Classical Heisenberg spins on the rectangular lattice, with J₁, J₂ and J₄

The infinite rectangular lattice consists of the integer points (x, y), with metric R² = x² + 2y². Each site has a classical unit vector S in three dimensions, and H = Σ J Sᵢ·Sⱼ, counting each pair once, with couplings labelled by symmetry class.

class | R² | example | pairs per site
1 | 1 | (0,0) to (1,0) | 1
2 | 2 | (0,0) to (0,1) | 1
4 | 4 | (0,0) to (2,0) | 1

Bound the ground-state energy per site, E₀, for (J₁, J₂, J₄) = (5, −2, 1), (−20, −6, 7), (1, −1, 1) and (−3, 1, 1).

Decimal bounds are rounded outwards (lower ones down, upper ones up). Gaps come from the printed bounds.

The Luttinger–Tisza method relaxes |S| = 1 on every site to ⟨|S|²⟩ = 1 on average. The energy is then a quadratic form in Fourier modes, so E₀ ≥ min λ(k), where λ is Λ = ½ Σ J e^(ik·r), summed over the separations r. Here k·r = ux + vy.
Λ = J₁ cos u + J₂ cos v + J₄ cos 2u

Symmetric points of the zone give:
k₁ = (0°, 0°): J₁ + J₂ + J₄
k₂ = (180°, 0°): J₂ + J₄ − J₁
k₃ = (0°, 180°): J₁ − J₂ + J₄
k₄ = (180°, 180°): J₄ − J₁ − J₂

For (5, −2, 1), in terms of each class's mean C = ⟨Sᵢ·Sⱼ⟩, the energy per site is E = 5C₁ − 2C₂ + C₄ ≥ −8. A squared sum of the spins a, b, c, … of a cluster is never negative, and averaging it over the cluster's symmetry images constrains these means. Brackets give the classes of its pairs. Elaborate squares can do better than simple ones, but are listed only where they match the best bound from λ.
On the straight row a (0,0), b (1,0), c (2,0) [ab, bc in class 1; ac in 4], ⟨|a + 2b + c|²⟩ = 6 + 8C₁ + 2C₄, so L₁ = 3 + 4C₁ + C₄ ≥ 0. So E + 6 = L₁ + (1 + C₁) + 2(1 − C₂) ≥ 0.
In floating point, λ = 4, −6, 8, −2 at the symmetric points. The least found is −6, at k₂.
Collinear spins at azimuth k·r on the site at r, with k = (180°, 0°), all at polar angle 90° (as whenever none is given), have C = (−1, 1, 1) and E = −6. So E₀ = −6. Relative to the size of the upper bound, the gaps were 33% (bonds) and 0 (squares). The lower bound used only ⟨|S|²⟩ = 1, so it holds for every mode. The uniform mode has eigenvalue 4, so at magnetization M, E ≥ −6 + 10M², and a field h ≥ 20, which adds −hM, saturates the spins.

For (−20, −6, 7), E = −20C₁ − 6C₂ + 7C₄ ≥ −33.
On the sites of L₁, ⟨|2b − a − c|²⟩ = 6 − 8C₁ + 2C₄, so L₂ = 3 − 4C₁ + C₄ ≥ 0.
On the sites of L₁, L₃ = ⟨|a − b + c|²⟩ = 3 − 4C₁ + 2C₄ ≥ 0. So E + 21 = 3L₂ + 2L₃ + 6(1 − C₂) ≥ 0.
Here λ = −19, 21, −7, 33 at the symmetric points. A numerical search suggests the line k = (q, 0). Along it, with t = cos q, λ = 14t² − 20t − 13, which is least at t = 5/7, where it is −141/7. The least found is −141/7, at k = (44.4°, 0°). A grid of N steps along each reciprocal period misses at most B(2π/N)²/8, where B sums bounds on Λ's second derivatives in those phases. With B = 54, the grids N = 8, 64, 8192 (refined only where needed, in interval arithmetic) have the least λ = −20.1421, −20.1421, −20.14286, and so prove E₀ ≥ −24.4, −20.208, −20.1429.
Coplanar spins with k = (44.4°, 0°) have C = (0.71447, 1, 0.02094) and E ≤ −20.1428. So −20.1429 ≤ E₀ ≤ −20.1428. The gaps were 64% (bonds), 4.3% (squares) and 0.00050% (Luttinger–Tisza, all from the grid and rounding).

For (1, −1, 1), E = C₁ − C₂ + C₄ ≥ −3.
On the sites of L₁, L₄ = ⟨|2a + b + 2c|²⟩ = 9 + 8C₁ + 8C₄ ≥ 0. So E + 17/8 = (1/8)L₄ + (1 − C₂) ≥ 0.
Here λ = 1, −1, 3, 1 at the symmetric points. A numerical search suggests the line k = (q, 0). Along it, with t = cos q, λ = 2t² + t − 2, which is least at t = −1/4, where it is −17/8. The least found is −17/8, at k = (104.5°, 0°).
Coplanar spins with k = (104.5°, 0°) have C = (−0.2503800, 1, −0.8746197) and E ≤ −2.1249. So −17/8 ≤ E₀ ≤ −2.1249. The gaps were 41% (bonds) and 0.0047% (squares, at the level of rounding).

For (−3, 1, 1), E = −3C₁ + C₂ + C₄ ≥ −5.
On the sites of L₁, L₅ = ⟨|2a − 3b + 2c|²⟩ = 17 − 24C₁ + 8C₄ ≥ 0. So E + 25/8 = (1/8)L₅ + (1 + C₂) ≥ 0.
Here λ = −1, 5, −3, 3 at the symmetric points. A numerical search suggests the line k = (q, 180°). Along it, with t = cos q, λ = 2t² − 3t − 2, which is least at t = 3/4, where it is −25/8. The least found is −25/8, at k = (41.4°, 180°).
Coplanar spins with k = (41.4°, 180°) have C = (0.75011107, −1, 0.12533323) and E ≤ −3.1249. So −25/8 ≤ E₀ ≤ −3.1249. The gaps were 60% (bonds) and 0.0032% (squares, at the level of rounding).